Ising chain, with J₁, J₂, J₃, K and h

An infinite chain has spins σ = ±1. The energy is the sum over i of w = J₁σᵢ₋₁σᵢ + J₂σᵢ₋₂σᵢ + J₃σᵢ₋₃σᵢ + Kσᵢ₋₃σᵢ₋₁σᵢ − hσᵢ. Bound the least energy per site, E₀, over all sequences, for (J₁, J₂, J₃, K, h) = (−4, −3, 6, 1, 4), (3, 2, −1, 3, 3) and (9, 3, 1, −6, 3).

A sequence is a walk v → v′ on 8 states, the last three symbols, and w(x) is the cost of appending x. For any function u, u(v′) − u(v) telescopes, so E₀ ≥ min [w + u(v′) − u(v)] over all steps. Any cycle's mean cost is an upper bound, and the best u reaches the minimum mean cycle.

For (−4, −3, 6, 1, 4), no step is cheaper than appending + to −++, so E₀ ≥ −4 − 3 − 6 − 1 − 4 = −18. Let fₖ(v) = min [w + fₖ₋₁(v′)], with f₀ = 0, be the least cost of k steps from v.

v | w(+) | w(−) | f₁ | f₂ | f₃ | f₄ | f₅
+++ | −4 | 4 | −4 | −8 | −12 | −16 | −20
++− | 2 | −2 | −2 | −10 | −14 | −24 | −42
+−+ | 2 | −2 | −2 | −16 | −20 | −26 | −30
+−− | 8 | −8 | −8 | −10 | −22 | −40 | −44
−++ | −18 | 18 | −18 | −22 | −26 | −30 | −34
−+− | −8 | 8 | −8 | −10 | −24 | −28 | −34
−−+ | −12 | 12 | −12 | −30 | −34 | −38 | −42
−−− | −2 | 2 | −2 | −14 | −32 | −36 | −40

Cutting the walk into free pieces of k steps gives E₀ ≥ min fₖ/k = −18, −15, −34/3, −10, −44/5. Karp's algorithm finds the cycle (+++−−−), which gives E₀ ≤ −19/3, leaving gaps of 74%, 55%, 32%, 23%, 16%. Gaps are relative to the full range of the energy per site, from the minimum to the maximum mean cycle, 47/3. Take u = min [fₖ + (19/3)k] over k = 0 to 5. Then no excess Δ = w + u(v′) − u(v) + 19/3 is negative:

v | u | Δ(+) | Δ(−)
+++ | 0 | 7/3 | 0
++− | −31/3 | 46/3 | 0
+−+ | −10/3 | 0 | 8/3
+−− | −44/3 | 35/3 | 0
−++ | −35/3 | 0 | 77/3
−+− | −5 | 0 | 14/3
−−+ | −52/3 | 0 | 92/3
−−− | −13 | 0 | 25/3

Δ vanishes along −−− → −−+ → −++ → +++ → ++− → +−− → −−−, which repeats (+++−−−), so E₀ = (J₁ − J₂ − 3J₃)/3 = −19/3. No other cycle ties. A cheapest fault, …(+++−−−) ++++−−− (+++−−−)…, pays 7/3 on +++ → +++. Now vary K alone. As E₀ is concave, certificates at the crossings and limits (not shown) prove the whole table.

a ground state | E₀ | range
(+) | K − 5 | K ≤ −4/3
(+++−−−) | −19/3 | −4/3 ≤ K ≤ 44/9
(+++−−) | (−17 − 3K)/5 | 44/9 ≤ K ≤ 52/7
(+++−+−−) | (−3 − 7K)/7 | K ≥ 52/7

For (3, 2, −1, 3, 3), no step is cheaper than appending + to +−−, so E₀ ≥ −3 − 2 − 1 − 3 − 3 = −12.

v | w(+) | w(−) | f₁ | f₂ | f₃ | f₄
+++ | 4 | −4 | −4 | −12 | −12 | −12
++− | −8 | 8 | −8 | −8 | −8 | −20
+−+ | 0 | 0 | 0 | 0 | −12 | −16
+−− | −12 | 12 | −12 | −16 | −16 | −24
−++ | 0 | 0 | 0 | −8 | −12 | −12
−+− | 0 | 0 | 0 | −12 | −16 | −16
−−+ | −4 | 4 | −4 | −4 | −12 | −16
−−− | −4 | 4 | −4 | −8 | −8 | −16

So E₀ ≥ min fₖ/k = −12, −8, −16/3, −6. Karp's algorithm finds the cycle (++−+−−), which gives E₀ ≤ −4, leaving gaps of 100%, 50%, 17%, 25%. Gaps are relative to the full range, 8. Take u = min [fₖ + 4k] over k = 0 to 4. Then no excess Δ = w + u(v′) − u(v) + 4 is negative:

v | u | Δ(+) | Δ(−)
+++ | −4 | 8 | 0
++− | −4 | 0 | 8
+−+ | 0 | 4 | 0
+−− | −8 | 0 | 24
−++ | 0 | 0 | 0
−+− | −4 | 8 | 0
−−+ | 0 | 0 | 4
−−− | 0 | 0 | 8

Δ vanishes along +−− → −−+ → −++ → ++− → +−+ → −+− → +−−, which repeats (++−+−−), so E₀ = (J₃ − J₁ − J₂ − 2K)/3 = −4. Other cycles, such as (+++−+−−), have no excess either. In all, 8 steps on 7 states lie on such cycles. The largest eigenvalue of their adjacency matrix is the root 1.1128 of x⁷ − x − 1, whose logarithm, 0.107, is the residual entropy per site. Now vary h ≥ 0 alone.

a ground state | E₀ | range
(++−+−−) | −4 | 0 ≤ h ≤ 3
(+++−+−−) | (−25 − h)/7 | 3 ≤ h ≤ 29/5
(+++−) | (−3 − h)/2 | 29/5 ≤ h ≤ 17
(+) | 7 − h | h ≥ 17

For (9, 3, 1, −6, 3), no step is cheaper than appending + to −−−, so E₀ ≥ −9 − 3 − 1 − 6 − 3 = −22.

v | w(+) | w(−) | f₁ | f₂ | f₃ | f₄ | f₅
+++ | 4 | −4 | −4 | −6 | −10 | −22 | −34
++− | −2 | 2 | −2 | −6 | −18 | −30 | −36
+−+ | −2 | 2 | −2 | −16 | −18 | −30 | −34
+−− | −8 | 8 | −8 | −16 | −32 | −38 | −48
−++ | 14 | −14 | −14 | −16 | −20 | −32 | −44
−+− | −16 | 16 | −16 | −18 | −32 | −34 | −46
−−+ | 8 | −8 | −8 | −24 | −26 | −40 | −42
−−− | −22 | 22 | −22 | −30 | −46 | −48 | −62

So E₀ ≥ min fₖ/k = −22, −15, −46/3, −12, −62/5. Karp's algorithm finds the cycle (++−−+−), which gives E₀ ≤ −23/3, leaving gaps of 48%, 25%, 26%, 15%, 16%. Gaps are relative to the full range, 89/3. Take u = min [fₖ + (23/3)k] over k = 0 to 5. Then no excess Δ = w + u(v′) − u(v) + 23/3 is negative:

v | u | Δ(+) | Δ(−)
+++ | 0 | 35/3 | 11/3
++− | 0 | 5 | 0
+−+ | −2/3 | 0 | 4/3
+−− | −29/3 | 0 | 5/3
−++ | −19/3 | 28 | 0
−+− | −9 | 0 | 23
−−+ | −28/3 | 56/3 | 0
−−− | −71/3 | 0 | 89/3

Δ vanishes along −+− → +−+ → −++ → ++− → +−− → −−+ → −+−, which repeats (++−−+−), so E₀ = (J₃ + 2K − J₁ − J₂)/3 = −23/3. No other cycle ties. A cheapest fault, …(++−−+−) +− (++−−+−)…, pays 4/3 on +−+ → −+−. Now vary h ≥ 0 alone.

a ground state | E₀ | range
(++−−−+−) | (h − 55)/7 | 0 ≤ h ≤ 4/3
(++−−+−) | −23/3 | 4/3 ≤ h ≤ 8
(++−) | (−15 − h)/3 | 8 ≤ h ≤ 18
(+) | 7 − h | h ≥ 18